Classical Heisenberg spins on the breathing pyrochlore lattice, with J₁, J₂, J₃ and J₄′

The infinite breathing pyrochlore lattice has sites (0,0,0), (2,2,0), (2,0,2), (0,2,2), repeated with periods (5,5,0), (5,0,5) and (0,5,5), with metric R² = x² + y² + z². Each site has a classical unit vector S in three dimensions, and H = Σ J Sᵢ·Sⱼ, counting each pair once, with couplings labelled by symmetry class.

class | R² | example | pairs per site
1 | 8 | (0,0,0) to (2,2,0) | 3/2
2 | 18 | (−3,−3,0) to (0,0,0) | 3/2
3 | 38 | (0,0,0) to (5,−3,2) | 6
4′ | 50 | (0,0,0) to (5,5,0) | 3

Bound the ground-state energy per site, E₀, for (J₁, J₂, J₃, J₄′) = (−4, 3, 4, −4), (−6, −4, 5, 3), (3, 1, −1, −1) and (4, 1, 3, 2).

Decimal bounds are rounded outwards (lower ones down, upper ones up). Gaps come from the printed bounds.

The Luttinger–Tisza method relaxes |S| = 1 on every site to ⟨|S|²⟩ = 1 on average. The energy is then a quadratic form in Fourier modes, so E₀ ≥ min λ(k), where λ is the lowest eigenvalue of Λ = ½ Σ J e^(ik·r), summed over the separations r from one sublattice to another. Here k·r = ux + vy + wz, and the sublattices are those of (0,0,0), (0,2,2), (2,0,2) and (2,2,0). The nonzero upper entries are
Λ₁₁ = J₄′(cos(5u+5v) + cos(5u+5w) + cos(5v+5w))
Λ₁₂ = (1/2)J₁ e^(i(2v+2w)) + (1/2)J₂ e^(i(−3v−3w)) + (1/2)J₃(e^(i(5u+2v−3w)) + e^(i(5u−3v+2w)) + e^(i(−5u+2v−3w)) + e^(i(−5u−3v+2w)))
Λ₁₃ = (1/2)J₁ e^(i(2u+2w)) + (1/2)J₂ e^(i(−3u−3w)) + (1/2)J₃(e^(i(2u+5v−3w)) + e^(i(2u−5v−3w)) + e^(i(−3u+5v+2w)) + e^(i(−3u−5v+2w)))
Λ₁₄ = (1/2)J₁ e^(i(2u+2v)) + (1/2)J₂ e^(i(−3u−3v)) + (1/2)J₃(e^(i(2u−3v+5w)) + e^(i(2u−3v−5w)) + e^(i(−3u+2v+5w)) + e^(i(−3u+2v−5w)))
Λ₂₂ = J₄′(cos(5u−5w) + cos(5u−5v) + cos(5v+5w))
Λ₂₃ = (1/2)J₁ e^(i(2u−2v)) + (1/2)J₂ e^(i(−3u+3v)) + (1/2)J₃(e^(i(2u+3v+5w)) + e^(i(2u+3v−5w)) + e^(i(−3u−2v+5w)) + e^(i(−3u−2v−5w)))
Λ₂₄ = (1/2)J₁ e^(i(2u−2w)) + (1/2)J₂ e^(i(−3u+3w)) + (1/2)J₃(e^(i(2u+5v+3w)) + e^(i(2u−5v+3w)) + e^(i(−3u+5v−2w)) + e^(i(−3u−5v−2w)))
Λ₃₃ = J₄′(cos(5u+5w) + cos(5u−5v) + cos(5v−5w))
Λ₃₄ = (1/2)J₁ e^(i(2v−2w)) + (1/2)J₂ e^(i(−3v+3w)) + (1/2)J₃(e^(i(5u+2v+3w)) + e^(i(5u−3v−2w)) + e^(i(−5u+2v+3w)) + e^(i(−5u−3v−2w)))
Λ₄₄ = J₄′(cos(5u+5v) + cos(5u−5w) + cos(5v−5w))

Symmetric points of the zone, with some exact eigenvalues, are:
k₁ = (0°, 0°, 0°): (6J₄′ − J₁ − J₂ − 4J₃)/2 (×3), (3J₁ + 3J₂ + 12J₃ + 6J₄′)/2
k₂ = (36°, 0°, 0°): (3J₁ − J₂ − 4J₃ − 2J₄′)/2, (3J₂ − J₁ − 4J₃ − 2J₄′)/2, (4J₃ − J₁ − J₂ − 2J₄′)/2 (×2)
k₃ = (36°, 18°, 0°): (3J₁ − J₂ − 4J₃ − 2J₄′)/2, (3J₂ − J₁ − 4J₃ − 2J₄′)/2, (4J₃ − J₁ − J₂ − 2J₄′)/2 (×2)
k₄ = (18°, 18°, 18°): (2J₄′ − J₁ − J₂)/2 (×2), and two more

For (−4, 3, 4, −4), in terms of each class's mean C = ⟨Sᵢ·Sⱼ⟩, the energy per site is E = −6C₁ + (9/2)C₂ + 24C₃ − 12C₄′ ≥ −93/2. A squared sum of the spins a, b, c, … of a cluster is never negative, and averaging it over the cluster's symmetry images constrains these means. Brackets give the classes of its pairs. Elaborate squares can do better than simple ones, but are listed only where they match the best bound from λ.
On the regular tetrahedron a (0,−3,−3), b (−3,0,−3), c (−3,−3,0), d (0,0,0) [all pairs in class 2], ⟨|a + b + c + d|²⟩ = 4 + 12C₂, so L₁ = 1 + 3C₂ ≥ 0.
On the 4-site cluster a (5,2,−3), b (0,0,0), c (5,5,0), d (0,2,2) [bd in class 1; ac in 2; ab, cd in 3; ad, bc in 4′], ⟨|c + d − a − b|²⟩ = 4 − 2C₁ − 2C₂ + 4C₃ − 4C₄′, so L₂ = 2 − C₁ − C₂ + 2C₃ − 2C₄′ ≥ 0.
On the tetrahedron a (0,0,0), b (5,5,0), c (2,0,2), d (−3,5,2) [ac in 1; ad, bc in 3; ab, cd in 4′; bd in a further class 6, with R² = 68], ⟨|a − b − c + d|²⟩ = 4 − 2C₁ + 4C₃ − 4C₄′ − 2C₆, so 2 − C₁ + 2C₃ − 2C₄′ − C₆ ≥ 0. On a (−5,2,−3), b (−3,−3,0), c (0,0,0), d (−5,5,0), e (−8,0,2) [ad, bc in 2; ab, ac, ae, be, de in 3; cd in a further class 4, with R² = 50; bd, ce in 6], ⟨|2a + 2b + c + d + 2e|²⟩ = 14 + 8C₂ + 32C₃ + 2C₄ + 8C₆, so 7 + 4C₂ + 16C₃ + C₄ + 4C₆ ≥ 0. On a (−3,0,−3), b (−5,2,−3), c (0,0,0), d (−5,5,0), e (0,2,2), f (−3,5,2) [ab, ce, df in 1; ac, bd, ef in 2; ad, ae, bc, bf, cf, de in 3; af, be, cd in 4], ⟨|a − b − c + d + e − f|²⟩ = 6 − 6C₁ − 6C₂ + 12C₃ − 6C₄, so 1 − C₁ − C₂ + 2C₃ − C₄ ≥ 0. Adding these three with weights 4, 1 and 1 cancels C₄ and C₆ and leaves L₃ = 16 − 5C₁ + 3C₂ + 26C₃ − 8C₄′ ≥ 0. So E + 39/2 = (3/2)L₁ + (9/4)L₂ + (3/4)L₃ + (3/2)(1 − C₄′) ≥ 0.
In floating point, λ = −39/2, −23/2, −23/2, −6.9403 at the symmetric points. The least found is −39/2, at k₁.
Collinear spins at azimuth k·r + φ on the site at r (one φ for each sublattice), with k = (0°, 0°, 0°), φ = (0°, 180°, 180°, 0°), all at polar angle 90° (as whenever none is given), have C = (−1/3, −1/3, −1/3, 1) and E = −39/2. So E₀ = −39/2. Relative to the size of the upper bound, the gaps were 138% (bonds) and 0 (squares). The lower bound used only ⟨|S|²⟩ = 1, so it holds for every mode. The uniform mode has eigenvalue 21/2, so at magnetization M, E ≥ −39/2 + 30M², and a field h ≥ 60, which adds −hM, saturates the spins.

For (−6, −4, 5, 3), E = −9C₁ − 6C₂ + 30C₃ + 9C₄′ ≥ −54.
On a (0,−3,−3), b (−3,0,−3), c (−3,−3,0), d (0,0,0), e (2,2,0), f (2,0,2) [de, df, ef in 1; ab, ac, ad, bc, bd, cd in 2; ae, af, be, cf in 3; bf, ce in 4′], ⟨|a + b + c − d + e + f|²⟩ = 6 − 2C₁ + 8C₃ + 4C₄′, so L₄ = 3 − C₁ + 4C₃ + 2C₄′ ≥ 0.
On the tetrahedron a (−3,−3,0), b (0,0,0), c (2,0,2), d (0,2,2) [bc, bd, cd in 1; ab in 2; ac, ad in 3], L₅ = ⟨|a − 2b + c + d|²⟩ = 7 − 6C₁ − 4C₂ + 4C₃ ≥ 0.
On (−5,2,−3), (0,0,0), (−3,5,2) [all pairs in class 3], ⟨|a + b + c|²⟩ = 3 + 6C₃, so L₆ = 1 + 2C₃ ≥ 0.
On a (−3,0,−3), b (−3,−3,0), c (0,0,0), d (2,2,0), e (2,0,2) [cd, ce, de in 1; ab, ac, bc in 2; ad, be in 3; ae, bd in 4′], L₇ = ⟨|a + b − c + d + e|²⟩ = 5 − 2C₁ − 2C₂ + 4C₃ + 4C₄′ ≥ 0. So E + 99/4 = (3/2)L₄ + (3/4)L₅ + (15/2)L₆ + (3/2)L₇ ≥ 0.
Here λ = 4, −20, −20, −10 at the symmetric points. The least found is −20, at k₂ and k₃. A grid of N steps along each reciprocal period misses at most B(2π/N)²/8, where B sums bounds on Λ's second derivatives in those phases. With B = 306/5, the grids N = 8, 64, 256 (refined only where needed, in interval arithmetic) each have the least λ = −20, and so prove E₀ ≥ −24.8, −20.074, −20.0047, in 9 s.
Collinear spins with k = (0°, 0°, 36°), φ = (0°, −72°, −72°, 0°) have C = (1, −1/3, −1/3, −1/3) and E = −20. So −20.0047 ≤ E₀ ≤ −20. The gaps were 170% (bonds), 24% (squares) and 0.024% (Luttinger–Tisza, all from the grid and rounding).

For (3, 1, −1, −1), E = (9/2)C₁ + (3/2)C₂ − 6C₃ − 3C₄′ ≥ −15.
On a (0,−3,−3), b (−3,0,−3), c (−3,−3,0), d (0,0,0), e (2,2,0), f (2,0,2), g (0,2,2) [de, df, dg, ef, eg, fg in 1; ab, ac, ad, bc, bd, cd in 2; ae, af, be, bg, cf, cg in 3; ag, bf, ce in 4′], L₈ = ⟨|d + 2e + 2f + 2g − 2a − 2b − 2c|²⟩ = 25 + 36C₁ + 12C₂ − 48C₃ − 24C₄′ ≥ 0. So E + 25/8 = (1/8)L₈ ≥ 0.
Here λ = −3, −3, −3, −3 at the symmetric points. The least found is −25/8, at k = (1.8°, 1.6°, 1.5°).
Coplanar spins with k = (2.9°, 0°, 0°), φ = (0°, 0°, 91.4°, 91.4°) have C = (0.24978, 0.41804, 0.32329, 0.97877) and E ≤ −3.1249. So −25/8 ≤ E₀ ≤ −3.1249. The gaps were 380% (bonds) and 0.0032% (squares, at the level of rounding).

For (4, 1, 3, 2), E = 6C₁ + (3/2)C₂ + 18C₃ + 6C₄′ ≥ −63/2.
On a (5,2,−3), b (0,0,0), c (5,5,0), d (2,0,2), e (0,2,2) [bd, be, de in 1; ac in 2; ab, ad, cd, ce in 3; ae, bc in 4′], L₉ = ⟨|a + b + c + d + e|²⟩ = 5 + 6C₁ + 2C₂ + 8C₃ + 4C₄′ ≥ 0.
On a (0,−3,−3), b (−3,0,−3), c (−3,−3,0), d (2,2,0), e (2,0,2), f (0,2,2) [de, df, ef in 1; ab, ac, bc in 2; ad, ae, bd, bf, ce, cf in 3; af, be, cd in 4′], ⟨|a + b + c + d + e + f|²⟩ = 6 + 6C₁ + 6C₂ + 12C₃ + 6C₄′, so L₁₀ = 1 + C₁ + C₂ + 2C₃ + C₄′ ≥ 0.
On a (−3,0,−3), b (−3,−3,0), c (0,0,0), d (2,2,0), e (2,0,2), f (0,2,2) [cd, ce, cf, de, df, ef in 1; ab, ac, bc in 2; ad, af, be, bf in 3; ae, bd in 4′], ⟨|a + b − c + d + e + f|²⟩ = 6 − 2C₂ + 8C₃ + 4C₄′, so L₁₁ = 3 − C₂ + 4C₃ + 2C₄′ ≥ 0. So E + 54/5 = 3L₆ + (9/10)L₉ + (3/5)L₁₀ + (9/10)L₁₁ ≥ 0.
Here λ = −5/2, −17/2, −17/2, −13/2 at the symmetric points. The least found is −9.6429, at k = (27.1°, 0°, 0°). With B = 1827/50, the grids N = 8, 64, 8192 have the least λ = −9.6425, −9.6425, −9.64286, and so prove E₀ ≥ −12.5, −9.687, −9.6429, in 5 s.
Coplanar spins with k = (27.1°, 0°, 0°), φ = (0°, 0°, 170.2°, 170.2°) have C = (−0.14298, 0.34613, −0.46951, −0.14217) and E ≤ −9.6428. So −9.6429 ≤ E₀ ≤ −9.6428. The gaps were 227% (bonds), 12% (squares) and 0.0010% (Luttinger–Tisza, all from the grid and rounding).